Sum-rule bounds on the polarizability of H₂BPH₂

H₂BPH₂ has the twofold axis z pointing from B to P, and its two ends twisted by τ from the planar (yz) form. It has B–H = 1.20 Å, B–P = 1.79 Å, P–H′ = 1.40 Å, ∠HBP = 118°, ∠H′PB = 126° and τ = 0°. Ĥ is the Coulomb Hamiltonian of 8 electrons (16 more are frozen) in 8 orbitals: 2b₂² 7a₁² 3b₂² 2b₁² of Hartree–Fock (RHF) in aug-cc-pVDZ, and the 4 virtual combinations spanning their coupled response to an electric field along x. Its rounded integrals define a finite-basis problem, not the continuum one. Energies are in Eh, with totals counted from E(RHF) = −367.715 Eh. The Fock levels are 2b₂ −0.572 (47% on H′), 7a₁ −0.493, 3b₂ −0.493, 2b₁ −0.333 (82% on P), v₁ 0.145, v₂ 0.258, v₃ 0.277 and v₄ 0.370. Percentages are uncertified weights of orbitals on sets of like atoms and, below, of vectors in excitations i → a of the RHF determinant (only the largest are listed).

ψ is the lowest of 468 ¹A₁ states (in C₂v). An excited state n, at ω above it, has strength s = |⟨n|X|ψ⟩|², where X sums the electrons' coordinates. Bound α_xx = 2Σs/ω in atomic units, from the sums m_k = Σsωᵏ, which are expectation values in ψ, and a sharp floor under ω. Bounds are rounded outwards. Widths are taken from the printed bounds; other table entries, intermediate steps and diagnostics use unrounded values.

X takes ψ into 432 excited ¹B₁ states, as 56% 2b₁ → v₁, 15% 2b₂ → v₂ and 14% 3b₂ → v₄. The lowest (98% 2b₁ → v₁) has ω ≥ Δ = 0.298. Both ψ and Δ come from an untimed diagonalization, and are then verified. The sums are m₀ = 7.72912, m₁ = 3.61119, m₂ = 1.87335 and m₃ = 1.04760. Putting every ω at Δ gives Unsöld's α_xx ≤ 2m₀/Δ = 15.458/0.298 ≈ 51.9. The mean is a₁ = m₁/m₀ = 0.46722, so by convexity α_xx ≥ 15.458/0.46722 ≈ 33.0. With the variance b₁² = m₂/m₀ − a₁² ≈ 0.02408, the worst case is a 2×2 matrix with elements a₁, b₁ and a* that has one level at Δ. That needs a* = 0.298 + 0.02408/(0.46722 − 0.298) ≈ 0.4403, so α_xx ≤ 15.458/(0.46722 − 0.02408/0.4403) ≈ 37.5. From m₃ the true element is a₂ ≈ 0.4587, and 15.458/(0.46722 − 0.02408/0.4587) ≈ 37.27 is a lower bound again. In general the sums through m_2k fix k Lanczos steps, and α_xx = 2m₀/(a₁ − b₁²/(a₂ − b₂²/…)). As the derivatives of 1/ω alternate in sign, this is too low when cut off after a_k (Gauss), and too high when closed by the a* that puts a pole at Δ (Radau):
k | a_k | b_k | a* | α_xx ≥ | ≤ | width/middle
1 | 0.4672 | 0.1552 | 0.4403 | 33.0 | 37.5 | 13%
2 | 0.4587 | 0.1094 | 0.9485 | 37.27 | 37.41 | 0.37%
3 | 1.280 | 0.4503 | 0.9103 | 37.372 | 37.394 | 0.059%
4 | 1.256 | 0.4123 | 0.7903 | 37.3869 | 37.3906 | 0.0099%

The 4 steps take 1 ms. At k = 2, Gauss puts the rounded strengths 3.758 at 0.308 and 3.971 at 0.618, and Radau 3.477 at 0.298, 4.214 at 0.602 and 0.037 at 0.974. The uncertified spectrum's main lines are 3.48 at 0.299 (98% 2b₁ → v₁), 0.737 at 0.548 (92% 7a₁ → v₃) and 3.21 at 0.611 (78% 2b₂ → v₂). Radau's pole at Δ gives 62% of its bound, and the real level 62% of α_xx. The upper side has 14% of the unrounded slack. The oscillator strengths sum to 2m₁ = 7.22, against 8 active electrons.

For comparison, coupled Hartree–Fock with all electrons and all of aug-cc-pVDZ gives α_xx = 41.0 (uncertified). At a frequency ν < 0.298, 2/ω becomes 1/(ω − ν) + 1/(ω + ν). At k = 4, the ν² coefficient of α_xx lies in [299.83, 300.32], and α_xx(ν) in:
ν | k = 1 | k = 2 | k = 4
0.089 | [34.3, 40.1] | [39.77, 40.01] | [39.9695, 39.9784]
0.18 | [38.8, 52.4] | [51.1, 52.2] | [52.017, 52.089]
0.27 | [49.6, 149.5] | [122, 148] | [142.7, 146.8]

Changing B–P from 1.79 Å, with new orbitals:
B–P | Δ | m₀ | a₁ | b₁ | α_xx at k = 1 | at k = 4
1.60 Å | 0.317 | 7.437 | 0.4806 | 0.143 | [30.9, 34.3] | [34.1675, 34.1708]
2.10 Å | 0.276 | 8.156 | 0.4605 | 0.173 | [35.4, 41.7] | [41.5581, 41.5600]
2.40 Å | 0.257 | 8.379 | 0.4438 | 0.175 | [37.7, 45.2] | [45.0168, 45.0242]

So α_xx rises at each step from 1.60 Å to 2.40 Å.